Inner projections for two particles on a sphere, with van der Waals repulsion

Two spin-½ fermions on the surface of a sphere in ℝ³ have H = −½(∇₁² + ∇₂²) + V, with V = 3/r⁶ along the chord r, for unit radius. E is the lowest level of symmetry ³Dᵉ, whose states are functions of r times x₁y₁ − x₂y₂.

Bounds are rounded outwards (lower ones down, upper ones up). Gaps come from the printed numbers.

Write the state as f(r) times the free state with orbital momenta 0 and 2. On f, H = 3 + K + V, and means ⟨…⟩ have the weight r³(4 − r²) on [0, 2]. Here Krᵏ = ¼k(k + 6) rᵏ − k(k + 2) rᵏ⁻², so Kr = −3/r + (7/4)r and Kr² = −8 + 4r². Its levels are 0, 4, 10, … ⟨Krᵏ⟩ = 0 and ⟨r⟩ = 48/35 give ⟨r⁻¹⟩ = 4/5, ⟨r²⟩ = 2, ⟨r³⟩ = 64/21, ⟨r⁴⟩ = 24/5, ⟨r⁵⟩ = 256/33, ⟨r⁶⟩ = 64/5, ⟨r⁷⟩ = 3072/143, ⟨r⁸⟩ = 256/7, ⟨r⁹⟩ = 4096/65 and ⟨r¹⁰⟩ = 768/7.

Schwarz's inequality gives V ≥ |g⟩⟨g|/⟨g²/V⟩ for any g. Choosing g = (K − ε)f makes this weaker repulsion solvable: it lifts as many of K's levels above ε as the quadratic form G = ⟨fg⟩ + ⟨g²/V⟩ has negative directions. Try f = 1, with Kf = 0 and 1/V = r⁶/3:
⟨r⁶f²⟩ = ⟨r⁶⟩ = 64/5.
So G = (64/15)ε² − ε, negative from 0 to 0.234. Hence E − 3 ≥ 0.234.

At ε = 0.958, one level must be lifted:
f = 1 − 2.1r + 0.31r²
g = 6.3/r − 3.438 − 1.6632r + 0.94302r²
⟨fg⟩ ≈ −0.792642
⟨g²/V⟩ ≈ 0.791863.
G ≈ −0.000779 < 0, so E − 3 ≥ 0.958. Bazley's projection on 1, 2, 4, 8 and 16 of K's eigenfunctions gives 0.234, 0.605, 0.966, 0.9862 and 0.990513.

Building f from the first n of 1, r, r², …, with Rayleigh–Ritz in r², r³, r⁴, …, encloses E − 3. Gaps are relative to V's shift of this level, about 0.991.
n | lower | upper | gap | time
2 | 0.83 | 1.13 | 30% | 10 ms
3 | 0.958 | 1.034 | 7.7% | 9 ms
4 | 0.959 | 1.004 | 4.5% | 10 ms
6 | 0.9879 | 0.9942 | 0.64% | 20 ms
8 | 0.9893 | 0.9920 | 0.27% | 40 ms
12 | 0.99052 | 0.99065 | 0.013% | 70 ms
16 | 0.9905701 | 0.9905774 | 0.00074% | 0.11 s
24 | 0.990573363 | 0.990573441 | 7.9×10⁻⁶% | 0.25 s
So 3.990573363 ≤ E ≤ 3.990573441.